Exactly solvable pieces for the spin-3/2 Heisenberg model on a modulated body-centred cubic lattice, J = (2/3, 1)

Spins 3/2 sit on an infinite body-centred cubic lattice with a periodic pattern of couplings. Its 3D cell has four sites (A1, A2, B1, B2), and B1(1,−1,0) is B1 shifted by (1,−1,0) cells. Each cell's 16 bonds form two symmetry classes:
class 1, J₁ = 2/3: A1–B1, A1–B1(1,−1,0), A1–B2, A1–B2(−1,−1,0), A2–B1(0,0,1), A2–B1(1,−1,1), A2–B2, A2–B2(−1,−1,0) (making separate nets)
class 2, J₂ = 1: A1–B1(1,0,0), A1–B1(0,−1,0), A1–B2(−1,0,0), A1–B2(0,−1,0), A2–B1(1,0,1), A2–B1(0,−1,1), A2–B2(−1,0,0), A2–B2(0,−1,0) (making separate nets)
H = Σ J Sᵢ·Sⱼ counts each bond once, with ħ = 1. Bound the ground-state energy per site, e.

Decimal bounds are rounded outwards (lower ones down, upper ones up). Gaps and percentages come from the printed numbers.

Let cₖ be the mean of ⟨S·S⟩ over class k. The classes have 2 and 2 bonds per site, so e = (4/3)c₁ + 2c₂. An operator inequality on a small piece, averaged over its symmetry copies, constrains c₁ and c₂ in any state. Minimizing e under such constraints gives a lower bound. A piece's sites are numbered as listed, and a sum of spins shares its letter with its quantum number.

Single bonds allow −15/4 ≤ c₁, c₂ ≤ 9/4, so e ≥ −25/2, with the optimum c = (−15/4, −15/4).

Stars.
(a) On the four-arm star {A1, B1(1,0,0), B1(0,−1,0), B2(−1,0,0), B2(0,−1,0)}, K = S₂+S₃+S₄+S₅ and T = S₁+K give S₁·K = (1/2)T(T+1) − (1/2)K(K+1) − 15/8, with minimum −21/2 at (K, T) = (6, 9/2) (next −9 at (5, 7/2), then −15/2 at (4, 5/2)). Its four bonds of class 2 give 4c₂ ≥ −21/2, which the last optimum's −15 violates.
(b) On the eight-arm star {A1, B1, B2, B1(1,0,0), B1(0,−1,0), B2(−1,0,0), B2(0,−1,0), B1(1,−1,0), B2(−1,−1,0)}, K = S₂+…+S₉ and T = S₁+K give S₁·K = (1/2)T(T+1) − (1/2)K(K+1) − 15/8, with minimum −39/2 at (K, T) = (12, 21/2) (next −18 at (11, 19/2), then −33/2 at (10, 17/2)). Its bonds 1–2, 1–3, 1–8, 1–9 (class 1) and 1–4, 1–5, 1–6, 1–7 (class 2) give 4c₁ + 4c₂ ≥ −39/2, which the last optimum's −30 violates.
By (a) and (b), e = (1/6)(4c₂) + (1/3)(4c₁ + 4c₂) ≥ −7/4 − 13/2 = −33/4, now at c = (−9/4, −21/8).

Complete multipartite pieces.
(c) On the complete bipartite graph of 2 + 3 sites {A1, A2, B2, B2(−1,0,0), B2(0,−1,0)}, K = S₁+S₂, L = S₃+S₄+S₅ and T = K+L give K·L = (1/2)T(T+1) − (1/2)L(L+1) − (1/2)K(K+1), with minimum −33/2 at (K, L, T) = (3, 9/2, 3/2) (next −14 at (3, 9/2, 5/2)). Its bonds 1–3, 2–3 (class 1) and 1–4, 1–5, 2–4, 2–5 (class 2) give 2c₁ + 4c₂ ≥ −33/2, which the last optimum's −15 satisfies.
They gain nothing, as c = (−9/4, −21/8) still satisfies all 5 inequalities kept for these pieces. The others aren't listed here.

Trial states give upper bounds.
Put B1 and B2 down and A1 and A2 up in every cell. Then 8 of 8 and 8 of 8 bonds are antiparallel, so c = (−9/4, −9/4) and e ≤ −15/2 = −7.5.
On each antiparallel bond, with i up and j down, now apply exp(−2iθ SˣᵢSʸⱼ), and write s = sin θ, u = cos θ. These gates commute, and a partner of spin S shortens a site's mean spin by u^(2S). Summing 2S over a site's partners gives m = 24. With g = uᵐ⁻¹, a gated bond's ⟨S·S⟩ is multiplied by gᵢgⱼ + s(gᵢ + gⱼ):
  c₁ = −(9/4)u⁴⁶ − (9/2)su²³
  c₂ = −(9/4)u⁴⁶ − (9/2)su²³
At s = 0.04, c ≈ (−2.34536, −2.34536) and e ≤ −7.8178.

Each row keeps the pieces above it, except in the last column. Gaps run from the exact fractions above to the −7.8178 of the gated state, relative to its magnitude.
pieces added | inequalities kept for these pieces (the strongest for each left side) | e ≥ | gap | e ≥ from these and single bonds
single bonds | 4 | −12.5000 | 60% | −12.5000
stars | 7 | −8.2500 | 5.5% | −8.2500
complete multipartite pieces | 5 | −8.2500 | 5.5% | −9.0000
The last column also rests on:
  4c₁ + 4c₂ ≥ −21, from equal weights on the complete bipartite graph of 2 + 4 sites {A1, A2, B2, B2(−1,0,0), B2(0,−1,0), B2(−1,−1,0)}
  for complete multipartite pieces, e = (1/3)(2c₁ + 4c₂) + (1/6)(4c₁ + 4c₂) ≥ −11/2 − 7/2 = −9
Of the inequalities kept in all rows together, eight aren't printed above, as no bound in the table needs them.

So −8.2500 ≤ e ≤ −7.8178. The gated state leaves slack 1.1186 in (a) and 0.7371 in (b). Multiplied by 1/6 and 1/3, that is 43% and 57% of the gap of 0.4322. With e ≤ −7.8178, single bonds and the lettered inequalities force −2.899 ≤ c₁ ≤ −1.925; −2.625 ≤ c₂ ≤ −1.976.

Varying J₁ alone also uses:
  4c₁ ≥ −21/2, from equal weights on the four-arm star {A1, B1, B2, B1(1,−1,0), B2(−1,−1,0)}
The bound is then a broken line:
J₁ | optimal c | e ≥
0 to 1 | (−9/4, −21/8) | −21/4 − (9/2)J₁
1 to 2 | (−21/8, −9/4) | −9/2 − (21/4)J₁